Ising model on the body-centred tetragonal lattice, with J₁, J₂, J₃ and Y

The infinite body-centred tetragonal lattice consists of the integer points (x, y, z) with all three coordinates even or all odd, with metric R² = x² + y² + 3z². Each site has a spin σ = ±1, and H = Σ J σᵢσⱼ + Σ Y σᵢσⱼσₖσₗ, counting each pair once, with couplings labelled by symmetry class. Y acts on every image of the tetrahedron (0,0,0), (2,0,0), (0,2,0), (1,1,1) (8 per site).

class | R² | example | pairs per site
1 | 4 | (0,0,0) to (2,0,0) | 2
2 | 5 | (0,0,0) to (1,1,1) | 4
3 | 8 | (0,0,0) to (2,2,0) | 2

Bound the ground-state energy per site, E₀, for (J₁, J₂, J₃, Y) = (3, −3, 1, 1), (3, 2, 2, 1), (5, 1, 4, −1) and (4, −1, −2, −1).

With spatial averages C = ⟨σᵢσⱼ⟩ and U = ⟨σᵢσⱼσₖσₗ⟩, the energy per site is E = 2J₁C₁ + 4J₂C₂ + 2J₃C₃ + 8YU. An inequality that holds in every state of a small cluster can be averaged over all the cluster's symmetry images. That makes it a linear constraint on these moments in any configuration, periodic or not. Below, a, b, c, … are the values on a cluster's sites, in order, and brackets give the classes of their pairs. Each step adds a constraint that the last optimum violates, and minimizes E again. The steps were picked from a wider search, with the final certificate known.

For (3, −3, 1, 1), E = 6C₁ − 12C₂ + 2C₃ + 8U. Term by term, E ≥ −28 at the moments (C₁, C₂, C₃, U) = (−1, 1, −1, −1).
On the triangle a (0,0,0), b (2,0,0), c (1,1,1) [ab in class 1; ac, bc in 2], ⟨(a+b−c)²⟩ = 3 + 2C₁ − 4C₂ ≥ 1, as the sum is odd, so L₁ = 1 + C₁ − 2C₂ ≥ 0. It was −2 at the last optimum; now linear programming gives E ≥ −16 at (−1, 0, −1, −1).
On the right triangle a (0,0,0), b (2,0,0), c (0,2,0) [ab, ac in 1; bc in 3], (a+b+c)² ≥ 1 gives L₂ = 1 + 2C₁ + C₃ ≥ 0. It was −2, but (0, 1/2, −1, −1) still reaches −16.
On (0,0,0), (2,2,0), (1,1,1) [ac, bc in 2; ab in 3], (a+b−c)² ≥ 1 gives L₃ = 1 − 2C₂ + C₃ ≥ 0. It was −1; now E ≥ −44/3 at (−1/3, 1/3, −1/3, −1).
On a (0,0,0), b (2,0,0), c (0,2,0), d (2,2,0), e (1,1,1) [ab, ac, bd, cd in 1; ae, be, ce, de in 2; ad, bc in 3], ⟨(a+b+c+d−e)²⟩ = 5 + 8C₁ − 8C₂ + 4C₃ ≥ 1, so L₄ = 1 + 2C₁ − 2C₂ + C₃ ≥ 0. It was −2/3; now E ≥ −14 at (0, 1/2, 0, −1).
On the tetrahedron a (0,0,0), b (2,0,0), c (0,2,0), d (1,1,1), add these lines, whose means follow the arrows:
  −ad → −C₂
  −bc → −C₃
  abcd → U
Over 2⁴ states the least sum is −1, so L₅ = 1 − C₂ − C₃ + U ≥ 0. It was −1/2; now E ≥ −38/3 at (0, 1/3, −1/3, −1).
On the tetrahedron a (0,0,0), b (2,0,0), c (0,2,0), d (1,1,1) [ab, ac in 1; ad, bd, cd in 2; bc in 3; abcd in U], ⟨(1−a)(1+b)(1+c)(1−d) + (1+a)(1−b)(1−c)(1+d)⟩ = 2 − 4C₁ − 2C₂ + 2C₃ + 2U, so L₆ = 1 − 2C₁ − C₂ + C₃ + U ≥ 0. It was −2/3; now E ≥ −12 at (−1/5, 1/5, −1/5, −1).
On a (0,0,0), b (2,0,0), c (0,2,0), d (2,2,0), e (1,1,1), add:
  2(ab + ac + bd + cd) → 8C₁
  ae + be + ce + de → 4C₂
  2(ad + bc) → 4C₃
  3(abce + abde + acde + bcde) → 12U
Over 2⁵ states the least sum is −4, so L₇ = 1 + 2C₁ + C₂ + C₃ + 3U ≥ 0. It was −12/5; now E ≥ −10 at (0, 1/2, 0, −1/2).
The certificate is E + 10 = (11/3)L₄ + 4L₅ + (3/2)L₆ + (5/6)L₇, in which no term is negative. From above, a search of periodic cells suggests σ = −1 only where x − y ≡ 0, 2 mod 8 (4-site cell). Per cell 4 of 8, 4 of 16 and 4 of 8 pairs are antiparallel, which matches the optimum, so E₀ = −10.
Relative to the ordering energy (a uniformly random configuration’s energy minus this one’s), 10, the gap went 180%, 60%, 60%, 47%, 40%, 27%, 20%, 0, and dropping one constraint reopens it to 20% (L₅) or 20% (L₇). Dropping just L₄ or L₆ costs nothing. The simpler choice of σ = −1 only where x − y ≡ 0 mod 4 (2-site cell) has moments (−1, 0, 1, 0), so the certificate's nonzero term is L₆ = 4, and it lies (3/2)·4 = 6 above the lower bound.

For (3, 2, 2, 1), E = 6C₁ + 8C₂ + 4C₃ + 8U. With L₁ to L₇, E ≥ −28/3 at (0, −1, −1, 1/3).
On the sites of L₃, (a+b+c)² ≥ 1 gives L₈ = 1 + 2C₂ + C₃ ≥ 0. It was −2; now E ≥ −22/3 at (−1, −1, 1, 1/3).
On the sites of L₁, (a+b+c)² ≥ 1 gives L₉ = 1 + C₁ + 2C₂ ≥ 0. It was −2; now E ≥ −6 at (1, −1, 1, −1).
The certificate is E + 6 = (8/3)L₇ + (4/3)L₈ + (2/3)L₉ + (4/3)(1 + C₂). Take σ = −1 only where x ≡ 0 mod 2 (2-site cell). Per cell 0 of 4, 8 of 8 and 0 of 4 pairs are antiparallel, which matches the optimum, so E₀ = −6.
Relative to the ordering energy, 6, the gap went 56%, 22%, 0, and dropping one constraint reopens it to 133% (L₇), 22% (L₈) or 22% (L₉). For general couplings the multipliers are 8Y/3 on L₇, (6J₃ − 8Y)/3 on L₈, (6J₁ − 16Y)/3 on L₉ and (12J₂ + 40Y − 12J₁ − 12J₃)/3 on (1 + C₂). Varying Y alone, the proof holds for 9/10 ≤ Y ≤ 9/8.

For (5, 1, 4, −1), E = 10C₁ + 4C₂ + 8C₃ − 8U. With L₁ to L₉, E ≥ −16 at (0, 0, −1, 1).
On the sites of L₆, ⟨(1−a)(1+b)(1+c)(1+d) + (1+a)(1−b)(1−c)(1−d)⟩ = 2 − 4C₁ + 2C₂ + 2C₃ − 2U, so L₁₀ = 1 − 2C₁ + C₂ + C₃ − U ≥ 0. It was −1; now E ≥ −46/3 at (−1/3, −1/3, −1/3, 1).
On the sites of L₄, ⟨(a+b+c+d+e)²⟩ = 5 + 8C₁ + 8C₂ + 4C₃ ≥ 1, so L₁₁ = 1 + 2C₁ + 2C₂ + C₃ ≥ 0. It was −2/3; now E ≥ −29/2 at (−1/4, 0, −1/2, 1).
On the sites of L₆, ⟨(1−a)(1−b)(1−c)(1+d) + (1+a)(1+b)(1+c)(1−d)⟩ = 2 + 4C₁ − 6C₂ + 2C₃ − 2U, so L₁₂ = 1 + 2C₁ − 3C₂ + C₃ − U ≥ 0. It was −1; now E ≥ −62/5 at (−1/5, −1/5, −1/5, 1).
On the sites of L₇, add:
  2(ab + ac + bd + cd) → 8C₁
  −(ae + be + ce + de) → −4C₂
  2(ad + bc) → 4C₃
  −3(abce + abde + acde + bcde) → −12U
Over 2⁵ states the least sum is −4, so L₁₃ = 1 + 2C₁ − C₂ + C₃ − 3U ≥ 0. It was −12/5; now E ≥ −8 at (0, 0, −1, 0).
The certificate is E + 8 = (1/2)L₁₀ + 3L₁₁ + (5/2)L₁₃ + 2(1 + C₃). Take σ = −1 only where x − z ≡ 0 mod 4 (2-site cell). Per cell 2 of 4, 4 of 8 and 4 of 4 pairs are antiparallel, which matches the optimum, so E₀ = −8.
Relative to the ordering energy, 8, the gap went 100%, 92%, 81%, 55%, 0, and dropping one constraint reopens it to 2.8% (L₁₁) or 55% (L₁₃). Dropping just L₁₀ costs nothing. As U = −(1/4)L₁₀ − (1/4)L₁₃ + (1/2)(1 + C₃), any configuration within ε of E₀ has −(1/2)ε ≤ U ≤ (1/4)ε.

For (4, −1, −2, −1), E = 8C₁ − 4C₂ − 4C₃ − 8U. With L₁ to L₁₃, E ≥ −12 at (−1, 0, 1, 0).
The certificate is E + 12 = (2/3)L₁ + (8/3)L₁₃ + 2(1 + C₁) + (20/3)(1 − C₃). Take σ = −1 only where x − y ≡ 0 mod 4 (2-site cell). Per cell 4 of 4, 4 of 8 and 0 of 4 pairs are antiparallel, which matches the optimum, so E₀ = −12.
Relative to the ordering energy, 12, dropping one constraint reopens the gap to 43% (L₁₃). Dropping just L₁ costs nothing. As U = (1/6)L₁ − (1/3)L₁₃ + (1/2)(1 + C₁) − (1/3)(1 − C₃), any configuration within ε of E₀ has −(1/8)ε ≤ U ≤ (1/4)ε.

The searches whose results were kept took 2 s.